Glauber dynamics of the Ising model with mixed couplings in a field on the tetragonal lattice

Every site of the tetragonal lattice (each site has 4 in-plane bonds and 2 interlayer bonds) has a spin + or −. A configuration's weight has a factor 4/3 per in-plane bond with equal spins, 4/5 per interlayer bond with equal spins and 3 per +. At rate 1 each site is redrawn given the rest. Bound the generator's least nonzero decay rate Δ, for all large periodic systems whose sides are multiples of 6 cells.

All bounds and ranges are rounded outwards (lower limits down, upper ones up). The percentage width comes from the printed bounds.

Dobrushin's bound. A one-site difference between two coupled copies heals at rate 1. It spreads to a neighbour no faster than its influence, the total variation by which it changes that neighbour's law. So Δ ≥ 1 − Σ influence. Throughout, outside neighbours are treated as independent, even if shared or adjacent, which only adds cases. A site's law, as one neighbour (the partner) changes, with one row for each value of its odds:
other neighbours | odds +:− without the partner | P(+) if the partner is +, − | influence (decimals rounded up)
in-plane bond (largest only):
in-plane ++−, interlayer ++ | 64:25 | 256/331, 48/73 | 0.1159
in-plane ++−, interlayer +− | 4:1 | 16/19, 3/4 | 7/76
in-plane +−−, interlayer ++ | 36:25 | 48/73, 27/52 | 525/3796
in-plane +−−, interlayer +− | 9:4 | 3/4, 27/43 | 21/172
in-plane +−−, interlayer −− | 225:64 | 75/91, 675/931 | 0.0992
in-plane −−−, interlayer ++ | 81:100 | 27/52, 243/643 | 0.1414
in-plane −−−, interlayer +− | 81:64 | 27/43, 243/499 | 0.1410
in-plane −−−, interlayer −− | 2025:1024 | 675/931, 6075/10171 | 0.1278
interlayer bond (largest only):
in-plane +++−, interlayer + | 64:15 | 256/331, 16/19 | 432/6289
in-plane +++−, interlayer − | 20:3 | 16/19, 25/28 | 27/532
in-plane ++−−, interlayer + | 12:5 | 48/73, 3/4 | 27/292
in-plane ++−−, interlayer − | 15:4 | 3/4, 75/91 | 27/364
in-plane +−−−, interlayer + | 27:20 | 27/52, 27/43 | 243/2236
in-plane +−−−, interlayer − | 135:64 | 27/43, 675/931 | 0.0972
in-plane −−−−, interlayer + | 243:320 | 243/643, 243/499 | 0.1091
in-plane −−−−, interlayer − | 1215:1024 | 243/499, 6075/10171 | 0.1104
With the largest influences rounded up, 1 − (4·0.1414 + 2·0.1104) gives Δ ≥ 0.2136.

Pairs. Minus the generator is a sum H of projectors hₓ = 1 − (conditional average over site x), which commute unless adjacent, so H² ≥ H + Σ{h,h′} over bonds. Also {h,h′} ≥ −c(h + h′), with c the two sites' maximal correlation given the rest. The largest distinct values:
bond | their odds without each other | joint weights | c²
in-plane | 81:100, 81:100 | [[6561,6075], [6075,10000]] | 0.01997
interlayer | 1215:1024, 1215:1024 | [[1476225,1555200], [1555200,1048576]] | 0.01217
So the largest c on each bond equals the largest influence, and this gains nothing on Dobrushin.

The coefficient of h may depend on the other sites, which h leaves alone. An exact check shows {h,h′} + ah + a′h′ ≥ 0 with these a, listed by the site's odds without its partner, for partner +, −:
interlayer bond: 1024:135 → 0.04, 0.13; 1215:1024 → 0.07, 0.17; 320:27 → 0.03, 0.1; 64:15 → 0.06, 0.16; 135:64 → 0.07, 0.18; 243:320 → 0.05, 0.16; 20:3 → 0.05, 0.14; 27:20 → 0.06, 0.18; 12:5 → 0.06, 0.19; 15:4 → 0.06, 0.17
in-plane bond: 1024:225 → 0.13, 0.01; 2025:1024 → 0.18, 0.07; 64:9 → 0.11, 0; 100:9 → 0.11, −0.02; 64:25 → 0.17, 0.03; 225:64 → 0.14, 0.03; 81:100 → 0.27, 0.13; 81:64 → 0.22, 0.1; 4:1 → 0.14, 0.01; 25:4 → 0.12, 0; 36:25 → 0.21, 0.07; 9:4 → 0.17, 0.05
Over its bonds, a site's a add up, for example, to 2·0.06 + 0.01 + 3·0.17 = 0.64 amid in-plane +++−, interlayer ++; 0.16 + 0.05 + 0 + 3·0.14 = 0.63 amid in-plane +++−, interlayer +−; 2·0.06 + 2·0.03 + 2·0.21 = 0.6 amid in-plane ++−−, interlayer ++; 0.19 + 0.06 + 2·0.01 + 2·0.17 = 0.61 amid in-plane ++−−, interlayer +−; 2·0.17 + 2·0.14 + 2·0 = 0.62 amid in-plane ++−−, interlayer −−; 2·0.06 + 0.27 + 3·0.07 = 0.6 amid in-plane +−−−, interlayer ++; 0.07 + 0.18 + 0.22 + 3·0.05 = 0.62 amid in-plane +−−−, interlayer +−. The largest possible sum is 0.64, so Δ ≥ 0.36.

Clusters. A semidefinite program shares the products in H² among the bonds and the connected sets of k sites, so that each set's Σb{h,h′} + Σah is ≥ 0 for every boundary. Then Δ ≥ 1 − Σa, summed over the sets that contain a site.
k | shapes | boundary cases | Δ ≥ (each a constant) | Δ ≥ (each a depends on the neighbours) | unknowns in the latter | seconds
2 | 2 | 133 | 0.214 | 0.414 | 44 | 0.1
3 | 3 | 2070 | 0.218 | 0.435 | 213 | 8
Without the positive products of non-neighbours, k = 3 gives 0.423.

Upper bound. Δ ≤ ⟨H²⟩/⟨H⟩ for any test function. Take Σεₓuₓ, with u = 1, −1 on +, − and ε changing sign across interlayer bonds only. With dₓ = hₓuₓ, the ratio is 1 + 2Σ_bonds Re(ε*ε′)⟨dd′⟩/Σ_sites |ε|²⟨d²⟩. Each average lies between its extremes over all boundary conditions of a surrounding patch:
patch | ⟨d²⟩ | ⟨dd′⟩ in-plane | ⟨dd′⟩ interlayer | Δ ≤
12 sites (0.06 s) | 0.414 to 0.794 | −0.0938 to −0.0276 | 0.021 to 0.0662 | 0.809
14 sites (0.1 s) | 0.428 to 0.766 | −0.0932 to −0.0298 | 0.0213 to 0.0621 | 0.789
20 sites (3 s) | 0.484 to 0.719 | −0.0883 to −0.036 | 0.0231 to 0.0537 | 0.736
Per cell, the last is 1 + (−4·0.036 − 2·0.0231)/(0.719). So 0.435 ≤ Δ ≤ 0.736, a width of 41% of the upper bound.